Choosing N-representability conditions beyond P, Q and G: 10 electrons in 8 orbitals of the molecule ONN1C=C1

The molecule C₂H₄N₂O (SMILES ONN1C=C1, with its heavy atoms numbered from the left). Bond lengths in Å: O–N2 1.44; N3–C5 1.46; N2–H7 1.02. We keep 10 electrons in 8 localized RHF/6-31G orbitals, and freeze the other 28. Filled in the mean field: 1 = σ(N2–H7), 2 = σ(O–N2), 3 = σ(N3–C5), 4 = sp(N2), 5 = p(O). Empty: 6 = σ*(O–N2), 7 = σ*(N3–C5), 8 = σ*(N2–H7).

H = Σ h_pq E_pq + ½ Σ (pq|rs)(E_pq E_rs − δ_qr E_ps), where E_pq = a_p†a_q + b_p†b_q, and a and b annihilate up and down electrons. Our bounds are for this finite model, defined by these rounded integrals, with h_pq = h_qp, (pq|rs) = (qp|rs) = (rs|pq) and all others zero. Repulsion integrals under 15 were replaced by their mean field. All energies are in millihartree.
h11 = −4646, h22 = −5029, h33 = −3460, h44 = −4438, h55 = −4077, h66 = −4327, h77 = −2499, h88 = −3437, h12 = −216, h13 = 32, h14 = −161, h15 = 43, h16 = 137, h17 = −27, h18 = −651, h23 = −15, h24 = −147, h25 = −3, h26 = 193, h28 = −3, h34 = −40, h35 = −6, h37 = −267, h38 = 13, h45 = 14, h46 = 105, h47 = 15, h48 = 17, h58 = −20, h67 = 38, h68 = −7, h78 = −7
(11|11) = 782, (11|22) = 445, (11|33) = 247, (11|44) = 533, (11|55) = 298, (11|66) = 502, (11|77) = 242, (11|88) = 682, (22|22) = 729, (22|33) = 251, (22|44) = 476, (22|55) = 592, (22|66) = 674, (22|77) = 241, (22|88) = 408, (33|33) = 691, (33|44) = 279, (33|55) = 213, (33|66) = 264, (33|77) = 638, (33|88) = 236, (44|44) = 770, (44|55) = 309, (44|66) = 544, (44|77) = 264, (44|88) = 495, (55|55) = 766, (55|66) = 540, (55|77) = 208, (55|88) = 280, (66|66) = 689, (66|77) = 254, (66|88) = 459, (77|77) = 643, (77|88) = 230, (88|88) = 660
(12|12) = 21, (14|14) = 36, (16|16) = 33, (18|18) = 171, (24|24) = 24, (25|25) = 38, (26|26) = 200, (37|37) = 169, (46|46) = 41, (48|48) = 30, (56|56) = 23, (68|68) = 23
(11|17) = 31, (11|18) = 62, (11|26) = −128, (11|28) = 25, (11|37) = 44, (11|38) = −15, (11|46) = 23, (11|48) = 32, (22|12) = 36, (22|16) = −40, (22|18) = 96, (22|24) = 18, (22|26) = 46, (22|37) = 25, (22|46) = −42, (22|48) = −18, (33|17) = −18, (33|18) = 33, (33|26) = −32, (33|37) = 48, (33|38) = 17, (33|48) = −15, (44|14) = 42, (44|17) = 16, (44|18) = 142, (44|24) = 23, (44|26) = −146, (44|28) = −16, (44|37) = 41, (44|47) = −15, (44|68) = 29, (44|78) = 15, (55|12) = 16, (55|16) = −28, (55|18) = 35, (55|26) = 174, (55|46) = −34, (55|58) = 20, (55|68) = −16, (66|12) = 26, (66|16) = −26, (66|17) = 15, (66|18) = 128, (66|37) = 35, (66|46) = −27, (77|17) = −18, (77|18) = 31, (77|26) = −29, (77|38) = 18, (88|17) = 26, (88|26) = −113, (88|28) = 22, (88|37) = 39, (88|38) = −16, (88|48) = 26
(12|16) = −24, (12|18) = 15, (12|68) = −16, (14|18) = 16, (14|48) = 23, (16|68) = 23, (18|26) = −57, (24|46) = −28, (25|56) = 26, (28|68) = −15

How cheaply can we bound the energy E of the lowest singlet to within 0.2? The variational 2-RDM (two-electron reduced density matrix) lower bound, or bootstrap, is a semidefinite program. Its unknowns are the one- and two-body moments (expectation values), and it minimizes ⟨H⟩ under conditions that the true state meets. The moments that it finds, the minimizer, need not be those of any state. They can be taken real, and averaged over spin rotations. We start with the sum rules ⟨N⟩ = 10, ⟨E_pq N⟩ = 10⟨E_pq⟩ and ⟨S²⟩ = 0, and with ⟨O†O⟩ ≥ 0 for every O that removes two electrons (the P condition), adds two (Q) or moves one (G). At each step we try further conditions, going on to larger ones, up to a limit, if none gains much. We shortlist them by their results, and from that list keep the cheapest that meets the target, or else the cheapest that gains at least half as much as the best.

For orbital 1, say, α1 = a1†a1, β1 = b1†b1, α1′ = 1 − α1, n1 = E11, m1 = 2 − n1, S1 is its spin, and z1 and s1 project on zero and single occupation. A configuration lists the number of electrons in each orbital. The upper bound comes from a trial state, here the lowest singlet eigenvector, at −25290.747. Its main configurations, with their weights rounded down, are 22222000 96.4%, 20222200 1.3%, 22022020 0.91%, 02222002 0.73%, 11222101 0.20%, 22202200 0.09%. Numbers are computed in floating point unless they are called proved. Proved bounds are rounded outwards. Unproved energies and gains can be off by 1 in their last digit, as we round them so that they add up. Working uses the printed numbers, an expectation value given without working uses the unrounded moments, and a 0 may be a small number rounded.

Step 1. P, Q and G give −25293.204, which leaves a gap of 2.457. We show a few of the moments, rounded, in units of 10⁻⁴. We mostly pick ones that differ a lot from the trial state's, or that a test below depends on.
moment | meaning | trial state | minimizer
m1m3 | holes in σ(N2–H7) times holes in σ(N3–C5) | 3 | 196
m3n6 | holes in σ(N3–C5) times electrons in σ*(O–N2) | 7 | 233
n6n7 | electrons in σ*(O–N2) times electrons in σ*(N3–C5) | 7 | 234
E62² | a pair from σ(O–N2) to σ*(O–N2) | −2316 | −2381
E81² | a pair from σ(N2–H7) to σ*(N2–H7) | −1733 | −1796
E71m2 | an electron from σ(N2–H7) to σ*(N3–C5), times holes in σ(O–N2) | −6 | −198
E72E21 | electrons from σ(O–N2) to σ*(N3–C5) and from σ(N2–H7) to σ(O–N2) | −3 | −110
Against the trial state, the minimizer changes the terms of H that move no electrons by +4.39. Among the others, it saves most on moving a pair from σ(O–N2) to σ*(O–N2) (−1.28), then a pair from σ(N2–H7) to σ*(N2–H7) (−1.08), then a pair from σ(N2–H7) to σ*(O–N2) (−0.91).
With K = n6 + n7 + n8 electrons excited, ⟨K(K − 1)⟩/⟨K⟩ would be 1 for double excitations alone. It is 1.04 in the trial state and 2.54 in the minimizer, whose excitations come in larger bunches.

Erdahl's T1 condition is ⟨O†O + OO†⟩ ≥ 0 for any sum O of products of three annihilators. The three-body terms cancel. T2 is like T1, but for products of a creator followed by two annihilators. The negative eigenvalues of the whole T1 matrix, over spin orbitals, add up to −1093 in those units, with most weight on products of the orbitals 128 (13%), 367 (13%), 178 (7%) and 127 (4%). Those of T2 add up to −6341, led by 6†18 (3%), 6†26 (2%), 2†37 (2%) and 8†26 (2%).

To find the numbered tests, we scan thousands of simple inequalities at the minimizer, and pick a few that it breaks, favouring short ones with a large estimated gain. For contrast, we sometimes add one that it meets.

T2′ extends T2 by letting each of its two squares add its own single annihilators, on any of the same orbitals, to O.
(1) This tests the amplitude for moving an electron from σ(N2–H7) to σ*(N3–C5) with the T2′ operators u = b7†b1a7 and v = β2′a7, writing (u,v) for ⟨u†v + vu†⟩.
(u,u) = ⟨β1α7β7′ + β1′α7′β7⟩ = ⟨α7 − β1′α7 + β1′β7 − α7β7⟩ = 98 − 48 + 49 − 96 = 3
(v,v) = ⟨β2′α7 + β2′α7′⟩ = ⟨β2′⟩ = 163
(u,v) = ⟨b7†b1β2′⟩ = −51
For O = 4u + v, (O,O) = 16(3) + 163 + 8(−51) = −197, which is impossible. The trial state gives 146.

Braces limit O to some orbitals. Three sets in braces give the orbitals for each of O's three factors. Doublet or quartet limits O to that spin. We can ask that a few orbitals have a positive reduced density matrix, with only the electron numbers and spins that the other orbitals can complete. Its higher moments are new unknowns, shared with any other condition on those orbitals.
A condition's cost is its number of Lagrange multipliers: one for an equation or inequality, and r(r + 1)/2 for each spin block with r rows, which makes 6304 for P, Q and G. Its least eigenvalue is that of its matrix at the current minimizer, in the moments' units, with a row for each distinct product of operators. Its gain is the rise in the bound when we add it and solve again. A density matrix has a row for each allowed state. Higher moments are chosen to make the least eigenvalue as large as possible, even where kept conditions share them.
To search for good orbitals for a type of condition, we estimate the gains of many choices, solve with up to three of the most promising, and list the best. Other candidates may just take the orbitals of a numbered test. In all we solve with 11 conditions, and list 7.
condition | cost | least eigenvalue | gain
(1) with any coefficients | 3 | −13 | 0.100
T2′ on {1,8} | 81 | −0.48 | 0.003
density matrix of {1,4,8} | 105 | −0.64 | 0.306
T1 on {1,2,6,8} | 220 | −20 | 0.526
(1) for every choice of orbitals | 336 | – | 0.092
quartet T2 on {1,2,6}†{1,6,7,8}{2,6,7,8} | 465 | −31 | 0.862
T1 on {1,2,4,6,8} | 875 | −24 | 0.899
We keep T1 on {1,2,6,8}, and the gap falls to 1.931.

Step 2.
moment | meaning | trial state | minimizer
z1 | σ(N2–H7) empty | 78 | 84
m3n8 | holes in σ(N3–C5) times electrons in σ*(N2–H7) | 4 | 182
n7n8 | electrons in σ*(N3–C5) times electrons in σ*(N2–H7) | 4 | 183
E62² | a pair from σ(O–N2) to σ*(O–N2) | −2316 | −2370
E71m2 | an electron from σ(N2–H7) to σ*(N3–C5), times holes in σ(O–N2) | −6 | −155
⟨K(K − 1)⟩/⟨K⟩ is 2.08, against 1.04 in the trial state.

The negative eigenvalues of T1 add up to −624, led by 367 (11%), 128 (9%), 178 (7%) and 237 (5%). Those of T2 add up to −4070, led by 6†18 (3%), 6†26 (2%), 7†37 (2%) and 8†18 (2%).

(2) This tests the amplitude for moving an electron from σ(N2–H7) to σ*(N3–C5) with the T2 operators u = b1†a1a2, v = b8†a2a8 and w = b1†a2a7.
(u,u) = ⟨α1β1′α2 + α1′β1α2′⟩ = ⟨β1′ − α1′β1′ + α1′α2′ − β1′α2′⟩ = 96 − 84 + 16 − 22 = 6
(v,v) = ⟨α2α8β8′ + α2′α8′β8⟩ = ⟨α8 − α2′α8 + α2′β8 − α8β8⟩ = 104 − 19 + 22 − 92 = 15
(w,w) = ⟨β1′α2α7 + β1α2′α7′⟩ = ⟨α2′ − β1′α2′ + β1′α7 − α2′α7⟩ = 160 − 22 + 42 − 26 = 154
(u,v) = ⟨a1†b8†b1a8⟩ = 10
(u,w) = ⟨−a7†a1β1′ + a7†a1α2′⟩ = −0 + (−39) = −39
(v,w) = ⟨−a7†b8†b1a8⟩ = 1
For O = 6u − 3v + w, (O,O) = 36(6) + 9(15) + 154 − 36(10) + 12(−39) − 6(1) = −329, which is impossible. The trial state gives 224. Mixing in 329/553 ≈ 59% of the trial state would repair it, so alone it can close at most that much of the gap.

We solve with 11 conditions, and list 7.
condition | cost | least eigenvalue | gain
(2) alone | 1 | – | 0.118
T2 on {1,8}†{2}{1,7,8} | 99 | −8.5 | 0.147
density matrix of {1,6,7} | 105 | −2.1 | 0.135
T2′ on {1,6,7} | 606 | −18 | 0.128
T1 on {1,2,4,6,8} | 875 | −9.1 | 0.373
quartet T2 on {1,2,4,6,7}†{1,6,7,8}{2,6,7,8} | 1275 | −21 | 0.720
T1 on {3,8}{1,3,7}{2,3,4,6,7,8} | 1415 | −12 | 0.223
We keep T1 on {1,2,4,6,8}, and the gap falls to 1.558.

Step 3.
moment | meaning | trial state | minimizer
z1 | σ(N2–H7) empty | 78 | 83
m3n8 | holes in σ(N3–C5) times electrons in σ*(N2–H7) | 4 | 176
n7n8 | electrons in σ*(N3–C5) times electrons in σ*(N2–H7) | 4 | 176
E62² | a pair from σ(O–N2) to σ*(O–N2) | −2316 | −2361
E71m2 | an electron from σ(N2–H7) to σ*(N3–C5), times holes in σ(O–N2) | −6 | −150
⟨K(K − 1)⟩/⟨K⟩ is 2.02, against 1.04 in the trial state.

The negative eigenvalues of T1 add up to −433, led by 367 (17%), 128 (8%), 178 (8%) and 237 (6%). Those of T2 add up to −3376, led by 6†18 (3%), 6†26 (3%), 7†37 (2%) and 2†37 (2%).

(3) This tests the amplitude for moving an electron from σ(N2–H7) to σ*(N3–C5) with the T2 operators u = b1†a1a2, v = b7†a2a7, w = b1†a2a7 and x = b8†a2a8.
(u,u) = ⟨α1β1′α2 + α1′β1α2′⟩ = ⟨β1′ − α1′β1′ + α1′α2′ − β1′α2′⟩ = 95 − 83 + 14 − 20 = 6
(v,v) = ⟨α2α7β7′ + α2′α7′β7⟩ = ⟨α7 − α2′α7 + α2′β7 − α7β7⟩ = 97 − 21 + 20 − 96 = 0
(w,w) = ⟨β1′α2α7 + β1α2′α7′⟩ = ⟨α2′ − β1′α2′ + β1′α7 − α2′α7⟩ = 157 − 20 + 42 − 21 = 158
(x,x) = ⟨α2α8β8′ + α2′α8′β8⟩ = ⟨α8 − α2′α8 + α2′β8 − α8β8⟩ = 102 − 16 + 20 − 90 = 16
(u,v) = ⟨a1†b7†b1a7⟩ = 0
(u,w) = ⟨−a7†a1β1′ + a7†a1α2′⟩ = −0 + (−37) = −37
(u,x) = ⟨a1†b8†b1a8⟩ = 10
(v,w) = ⟨b7†b1α2′ − b7†b1α7⟩ = −38 − 1 = −39
(v,x) = ⟨−a7†b8†b7a8⟩ = 0
(w,x) = ⟨−a7†b8†b1a8⟩ = 2
For O = 3u + 3v + w − x, (O,O) = 9(6) + 9(0) + 158 + 16 + 18(0) + 6(−37) − 6(10) + 6(−39) − 6(0) − 2(2) = −292, which is impossible. The trial state gives 170.

(4) An orbital that is empty or doubly occupied acts as a spin ½ (Anderson's pseudospin), which adding a pair flips. W = ¼[(n4 − 1)(n5 − 1) + (E45² + E54²)] is a product of the pseudospins of sp(N2) and p(O). It is ¼ or −¾ if neither is singly occupied, and otherwise 0. So W ≤ ¼(1 − s4).
⟨¼(1 − s4) − W⟩ = ⟨¼ m5 + ½ z4 − ¼ m4m5 − ½ E54²⟩ = ¼(17.2) + ½(17) − ¼(17.7) − ½(13.8) = 1.475, so it holds. The trial state gives 2.9.

We solve with 11 conditions, and list 6.
condition | cost | least eigenvalue | gain
T2′ on {1,6} | 81 | −3.3 | 0.004
density matrix of {1,6,7} | 105 | −2.0 | 0.135
T2 on {1,7,8}†{2}{1,7,8} | 216 | −16 | 0.206
T1 on {3}{2,4,6}{1,2,3,7,8} | 417 | −11 | 0.133
quartet T2 on {1,7,8}†{1,6,7,8}{2,6,7,8} | 465 | −20 | 0.359
T1 on {1,3,6,7,8} | 875 | −9.7 | 0.124
We keep T2 on {1,7,8}†{2}{1,7,8}, and the gap falls to 1.352.

Step 4. The unit is now 10⁻⁵.
moment | meaning | trial state | minimizer
z3 | σ(N3–C5) empty | 937 | 954
m3n8 | holes in σ(N3–C5) times electrons in σ*(N2–H7) | 36 | 1674
n7n8 | electrons in σ*(N3–C5) times electrons in σ*(N2–H7) | 35 | 1655
S3·S6 | spin correlation of σ(N3–C5) and σ*(O–N2) | 0 | 20
E81² | a pair from σ(N2–H7) to σ*(N2–H7) | −17333 | −17671
Against the trial state, the minimizer changes the terms of H that move no electrons by +3.18. Among the others, it saves most on moving a pair from σ(N2–H7) to σ*(N2–H7) (−0.58), then a pair from σ(O–N2) to σ*(O–N2) (−0.55), then two electrons from σ(N2–H7) and σ(O–N2) to σ*(O–N2) and σ*(N2–H7) (−0.50).
⟨K(K − 1)⟩/⟨K⟩ is 1.85, against 1.04 in the trial state.

The negative eigenvalues of T1 add up to −3990, led by 178 (10%), 237 (9%), 378 (7%) and 168 (6%). Those of T2 add up to −28788, led by 8†18 (3%), 7†37 (3%), 1†18 (2%) and 6†26 (2%).

(5) The spin of σ*(O–N2) can couple to σ(N3–C5) only while that holds one electron, and S3·S6 is −¾ in a singlet and ¼ in a triplet. So S3·S6 ≤ ¼ s3.
⟨¼ s3 − S3·S6⟩ = ¼(18) − 20 = −15.5, which is impossible. The trial state gives 2.4.

We solve with 16 conditions, and list 10.
condition | cost | least eigenvalue | gain
(5) alone | 1 | – | 0.008
density matrix of {3,6} | 15 | −7.9 | 0.009
density matrix of {1,3,8} | 105 | −14 | 0.051
quartet T2 on {1,2,4,6,8}†{1,6,8}{2,6,8} | 465 | −67 | 0.276
T2′ on {1,3,8} | 606 | −252 | 0.031
T1 on {1,2,4,5,6} | 875 | −38 | 0.077
T1 on {1,3,4}{4,7,8}{1,3,6,7,8} | 1602 | −86 | 0.109
density matrices of {1,2,4,8} and {1,2,6,8} | 1804 | −2.5 | 0.665
T1 on {1,2,4,5,6,8} | 2695 | −54 | 0.218
T2 on {1,2,6,8}†{2,6,8}{1,4,6,8} | 3906 | −92 | 0.408
We keep the density matrices of {1,2,4,8} and {1,2,6,8}, and the gap falls to 0.687.

Step 5.
moment | meaning | trial state | minimizer
m1m3 | holes in σ(N2–H7) times holes in σ(N3–C5) | 35 | 1498
m1n7 | holes in σ(N2–H7) times electrons in σ*(N3–C5) | 36 | 1536
n6n7 | electrons in σ*(O–N2) times electrons in σ*(N3–C5) | 67 | 520
E81² | a pair from σ(N2–H7) to σ*(N2–H7) | −17333 | −17570
E86E78 | electrons from σ*(O–N2) to σ*(N2–H7) and from σ*(N2–H7) to σ*(N3–C5) | 1 | −314
⟨K(K − 1)⟩/⟨K⟩ is 1.57, against 1.04 in the trial state.

The negative eigenvalues of T1 add up to −2543, led by 178 (16%), 168 (9%), 237 (7%) and 378 (7%). Those of T2 add up to −14607, led by 7†37 (4%), 8†18 (4%), 1†18 (3%) and 3†18 (3%).

(6) This tests the amplitude for moving an electron from σ*(O–N2) to σ*(N3–C5) with the T2 operators u = b6†a3a7, v = b1†a1a3 and w = b8†a3a8.
(u,u) = ⟨α3β6′α7 + α3′β6α7′⟩ = ⟨α7 + α3′β6 − α3′α7 − β6α7⟩ = 972 + 112 − 953 − 137 = −6, which is already impossible
(v,v) = ⟨α1β1′α3 + α1′β1α3′⟩ = ⟨β1′ − α1′β1′ + α1′α3′ − β1′α3′⟩ = 939 − 805 + 378 − 371 = 141
(w,w) = ⟨α3α8β8′ + α3′α8′β8⟩ = ⟨α8 − α3′α8 + α3′β8 − α8β8⟩ = 963 − 356 + 347 − 840 = 114
(u,v) = ⟨a7†b1†b6a1⟩ = 17
(u,w) = ⟨−a7†b8†b6a8⟩ = 75
(v,w) = ⟨a1†b8†b1a8⟩ = 108
For O = 2u + v − w, (O,O) = 4(−6) + 141 + 114 + 4(17) − 4(75) − 2(108) = −217, which is impossible. The trial state gives 26.7.

(7) X = α3′ + β6 − α7 takes integer values, so X(X − 1) ≥ 0.
⟨½X(X − 1)⟩ = ⟨α7 + α3′β6 − α3′α7 − β6α7⟩ = 972 + 112 − 953 − 137 = −6, which is impossible. The trial state gives 1.3.

We solve with 15 conditions, and list 11.
condition | cost | least eigenvalue | gain
(6) with any coefficients | 6 | −50 | 0.027
(7) for every choice of orbitals | 168 | – | 0.005
T2 on {1,6,8}†{3}{1,7,8} | 216 | −55 | 0.036
density matrix of {1,3,7,8} | 902 | −15 | 0.167
T1 on {1,3,4}{3,4,8}{1,6,7,8} | 1217 | −86 | 0.095
T2′ on {1,3,7,8} | 2928 | −571 | 0.119
T2′ on {1,2,3,4,5,6,7,8}†{3,8}{1,3,7} | 6280 | −143 | 0.201
T1 on {1,3,4,5,6,7,8} | 6958 | −100 | 0.129
T2′ on {1,2,4,6,8} | 10455 | −46 | 0.159
all of T1 | 15792 | −130 | 0.266
T2′ on {1,2,3,4,5,6,7,8}†{1,3,8}{3,5,7,8} | 18204 | −362 | 0.229
We keep the density matrix of {1,3,7,8}, and the gap falls to 0.520.

Step 6.
moment | meaning | trial state | minimizer
m3n6 | holes in σ(N3–C5) times electrons in σ*(O–N2) | 66 | 444
m3n7 | holes in σ(N3–C5) times electrons in σ*(N3–C5) | 3756 | 3800
n6n7 | electrons in σ*(O–N2) times electrons in σ*(N3–C5) | 67 | 517
E62² | a pair from σ(O–N2) to σ*(O–N2) | −23164 | −23314
E81² | a pair from σ(N2–H7) to σ*(N2–H7) | −17333 | −17491
⟨K(K − 1)⟩/⟨K⟩ is 1.20, against 1.04 in the trial state.

The negative eigenvalues of T1 add up to −910, led by 178 (10%), 168 (9%), 237 (9%) and 578 (7%). Those of T2 add up to −6834, led by 6†37 (3%), 6†26 (2%), 7†67 (2%) and 1†16 (2%).

(8) X = α3′ + β3′ + α6 − α7 − β7 takes integer values, so X(X − 1) ≥ 0.
⟨½X(X − 1)⟩ = ⟨α7 + β7 + α3′β3′ + α3′α6 + β3′α6 − α3′α7 − β3′α7 − α3′β7 − β3′β7 − α6α7 − α6β7 + α7β7⟩ = 967 + 967 + 946 + 111 + 111 − 952 − 948 − 948 − 952 − 121 − 137 + 948 = −8, which is impossible. The trial state gives 3.8. So alone it can close at most 8/11.8 ≈ 68% of the gap.

condition | cost | least eigenvalue | gain
(8) alone | 1 | – | 0.002
density matrix of {3,6,7} | 105 | −3.7 | 0.050
quartet T2 on {1,4,5,6,7,8}†{1,3,4,5,6,7,8}{2,3,4,5,6,7,8} | 14196 | −46 | 0.218
all of T1 | 15792 | −46 | 0.163
We keep quartet T2 on {1,4,5,6,7,8}†{1,3,4,5,6,7,8}{2,3,4,5,6,7,8}, and the gap falls to 0.302.

Step 7. The unit is now 10⁻⁴.
moment | meaning | trial state | minimizer
m2n7 | holes in σ(O–N2) times electrons in σ*(N3–C5) | 6 | 60
m3n6 | holes in σ(N3–C5) times electrons in σ*(O–N2) | 7 | 71
n6n7 | electrons in σ*(O–N2) times electrons in σ*(N3–C5) | 7 | 73
E62² | a pair from σ(O–N2) to σ*(O–N2) | −2316 | −2325
E81E62 | electrons from σ(N2–H7) to σ*(N2–H7) and from σ(O–N2) to σ*(O–N2) | 893 | 907
Against the trial state, the minimizer changes the terms of H that move no electrons by +0.99. Among the others, it saves most on moving a pair from σ(O–N2) to σ*(O–N2) (−0.16), then two electrons from σ(N2–H7) and σ(O–N2) to σ*(O–N2) and σ*(N2–H7) (−0.15), then a pair from σ(N2–H7) to σ*(N2–H7) (−0.15).
⟨K(K − 1)⟩/⟨K⟩ is 1.24, against 1.04 in the trial state.

The negative eigenvalues of T1 add up to −21, led by 178 (16%), 266 (13%), 168 (12%) and 466 (8%). Those of T2 add up to −164, led by 6†26 (7%), 7†37 (7%), 3†37 (5%) and 2†26 (5%).

We solve with 6 conditions, and list 4.
condition | cost | least eigenvalue | gain
density matrix of {3,4,7,8} | 902 | −0.04 | 0.037
quartet T2 on {1,2,4,6}†{1,3,4,6,7,8}{2,3,4,6,7,8} | 3570 | −0.47 | 0.013
all of T1 | 15792 | −2.3 | 0.045
T2 on {1,2,3,4,6,7,8}†{2,4,6,7}{1,2,3,4,6,7,8} | 47341 | −6.0 | 0.095
We keep T2 on {1,2,3,4,6,7,8}†{2,4,6,7}{1,2,3,4,6,7,8}, and the gap falls to 0.207.

Step 8. The unit is now 10⁻⁵.
moment | meaning | trial state | minimizer
m3n6 | holes in σ(N3–C5) times electrons in σ*(O–N2) | 66 | 144
m5n7 | holes in p(O) times electrons in σ*(N3–C5) | 1 | 36
n6n7 | electrons in σ*(O–N2) times electrons in σ*(N3–C5) | 67 | 163
E81² | a pair from σ(N2–H7) to σ*(N2–H7) | −17333 | −17404
E81E62 | electrons from σ(N2–H7) to σ*(N2–H7) and from σ(O–N2) to σ*(O–N2) | 8933 | 9034

The negative eigenvalues of T1 add up to −71, led by 266 (23%), 466 (11%), 168 (9%) and 566 (8%). Those of T2 add up to −527, led by 7†37 (6%), 3†37 (4%), 6†26 (4%) and 1†18 (4%).

condition | cost | least eigenvalue | gain
all of T1 | 15792 | −10 | 0.023
T2′ on {1,2,4,5,6,8} | 30201 | −26 | 0.082
We keep all of T1, and the gap falls to 0.184.

These eight additions cost 81346, and meet the target. Leaving out each addition in turn would lose 0.000, 0.000, 0.000, 0.034, 0.017, 0.027, 0.073 and 0.023. So T1 on {1,2,4,6,8}, the costliest that the target can spare, could now be dropped, which would save 875 and leave a gap of 0.184. For comparison, P, Q and G would leave 0.887 with all of T1 at a cost of 15792, or 0.016 with all of T2′ at a cost of 164856.

For the conditions that we kept, the Lagrange multipliers write H as a constant plus terms with nonnegative expectation values (a sum-of-squares certificate, too long to print). Rounding them and the trial state, checking in exact arithmetic and rounding the result outwards proves −25290.932 ≤ E ≤ −25290.746.
Evaluating the certificate in the trial state shows where the remaining gap is, rounded so as to add up: 0.003 in P, 0.015 in Q, 0.068 in G, 0.018 in the density matrices of {1,2,4,8} and {1,2,6,8}, 0.004 in the density matrix of {1,3,7,8}, 0.020 in quartet T2 on {1,4,5,6,7,8}†{1,3,4,5,6,7,8}{2,3,4,5,6,7,8}, 0.045 in T2 on {1,2,3,4,6,7,8}†{2,4,6,7}{1,2,3,4,6,7,8} and 0.011 in all of T1. The other conditions have under 0.001 each.